Lower bounds from smaller clusters, for charges (+3, −2, +3, −4) of masses (∞, 1.5, 1, 1) in a plane

Four point charges move in a continuous plane, with H = Σ pᵢ²/2mᵢ + Σᵢ<ⱼ qᵢqⱼ/rᵢⱼ and ħ = 1. Particles 1 to 4 have charges +3, −2, +3, −4 and masses ∞, 1.5, 1, 1. E is the bottom of the spectrum. Labels such as 12 name groups of particles. Bound E by splitting H.

Bounds are rounded outwards (lower ones down, upper ones up), with each ν in the sums over pairs rounded down. Gaps, and percentages of them, come from the printed numbers.

If H is split into pieces, E is at least the sum of their ground energies. An attraction −g/r with kinetic energy νk²/2, where the momentum k is conjugate to the separation, has the ground energy −2g²/ν. An isolated pair has ν = 1/mᵢ + 1/mⱼ:
attracting pairs | g | ν | energy alone
12 | 6 | 2/3 | −108
14 | 12 | 1 | −288
23 | 6 | 5/3 | −43.2
34 | 12 | 2 | −144

Drop the repulsions (13, 24) and divide each particle's kinetic energy equally among its attractions. Rounded down, the pairs get ν₁₂ = 1/3; ν₁₄ = 0.5; ν₂₃ = 5/6; ν₃₄ = 1, so E ≥ −2[36/(1/3) + 144/0.5 + 36/(5/6) + 144/1] = −1166.4. Better, particle 2 gives 0.67 to 12 and 0.33 to 23; 3 gives 0.22 to 23 and 0.78 to 34; 4 gives 0.89 to 14 and 0.11 to 34. Then ν₁₂ = 0.4466; ν₁₄ = ν₃₄ = 0.89; ν₂₃ = 0.44, and E ≥ −2[36/0.4466 + 2 × 144/0.89 + 36/0.44] ≥ −972.1.

Any combination Σcₙpₙ with cⱼ − cᵢ = 1 (and c₁ = 0) is conjugate to the separation of i and j. A semidefinite program picks
k₁₂ = p₂ + 0.17p₃ + 0.033p₄, ν₁₂ = 0.526
k₁₄ = 0.048p₂ + 0.282p₃ + p₄, ν₁₄ = 0.871
k₂₃ = −0.415p₂ + 0.585p₃ + 0.08p₄, ν₂₃ = 0.744
k₃₄ = −0.084p₂ − 0.7p₃ + 0.3p₄, ν₃₄ = 1.348
To three decimals, Σνk² is 0.666p₂² + p₃² + 0.998p₄² + 0.001p₂·p₄ + 0.001p₃·p₄, and twice the kinetic energy is 0.667p₂² + p₃² + p₄². Unrounded, the latter minus the former is positive semidefinite. So E ≥ −2[36/0.526 + 144/0.871 + 36/0.744 + 144/1.348] ≥ −778.0.

A triple can also keep part of a repulsion. Each takes a positive part of the kinetic form, which fixes its three ν (rounded here, with their shares of the isolated values; the rest of each is spent in triples that lack that pair). Its energy is at least inf (hφ)/φ for its Hamiltonian h and any φ > 0 (Barta). Here log φ is a polynomial of 255 terms in compactified distances, and Bernstein expansions verify the infimum. With optimized shares:
124: potential −5.46/r₁₂ − 5.28/r₁₄ + 6.16/r₂₄, with ν₁₂ = 0.4614 (69%), ν₁₄ = 0.4054 (41%), ν₂₄ = 0.6548 (39%). Its pair 14 alone would have −137.5, and the triple is above −140.59.
123: potential −0.54/r₁₂ − 1.74/r₂₃ + 0.63/r₁₃, with ν₁₂ = 0.1031 (15%), ν₂₃ = 0.3441 (21%), ν₁₃ = 0.0761 (7.6%). Its pair 23 alone would have −17.60, and the triple is above −19.17.
234: potential −4.26/r₂₃ − 2.04/r₃₄ + 1.84/r₂₄, with ν₂₃ = 0.8639 (52%), ν₃₄ = 0.4523 (23%), ν₂₄ = 0.1038 (6.2%). Its pair 23 alone would have −42.01, and the triple is above −53.24, by a smaller φ of 71 terms.
134: potential −6.72/r₁₄ − 9.96/r₃₄ + 8.37/r₁₃, with ν₁₄ = 0.5896 (59%), ν₃₄ = 1.3401 (67%), ν₁₃ = 0.3524 (35%). Its pair 14 alone would have −153.2, and the triple is above −184.03.
So E ≥ −140.59 − 19.17 − 53.24 − 184.03 ≥ −397.1.

From above, 200 correlated Gaussians give E ≤ −353.6, in ball arithmetic. Relative to that energy:
pieces | E ≥ | gap | seconds
pairs, equal shares | −1166.4 | 230% | –
pairs, tuned shares | −972.1 | 175% | –
pairs, mixed momenta | −778.0 | 120% | 0.02
triples | −397.1 | 12% | 190
Thus −397.1 ≤ E ≤ −353.6, from the row for triples. Triples close 90% of the gap that pairs leave.

The rest is uncertified. The triples' own trial energies add up to −388.1, so up to about 21% of their gap comes from bounding them, and the rest from the splitting. With the repulsions dropped, the best triples would give about −743. In the Gaussian state the repulsion is 119 (13) and 98.4 (24), or 51% of the pairs' gap of 424.4. Each triple's mean in that state exceeds its bound. The last column is the loss, relative to |E|, of the best splitting without that triple and its copies.
triple | mean | excess, over all copies | loss without it
124 | −128.18 | 12.41 | 16%
123 | −14.46 | 4.71 | under 0.5%
234 | −39.48 | 13.76 | 4.8%
134 | −171.51 | 12.52 | 39%

The relaxations' optimal ⟨1/r⟩, beside the Gaussian state's:
pairs | coupling | pairs' optimum | triples' optimum | Gaussians
12 | −6 | 45.6 | 23 | 17.6
13 | +9 | dropped | 12 | 13.2
14 | −12 | 55.1 | 41 | 44.3
23 | −6 | 32.3 | 19 | 14.7
24 | +8 | dropped | 11 | 12.3
34 | −12 | 35.6 | 19 | 16.6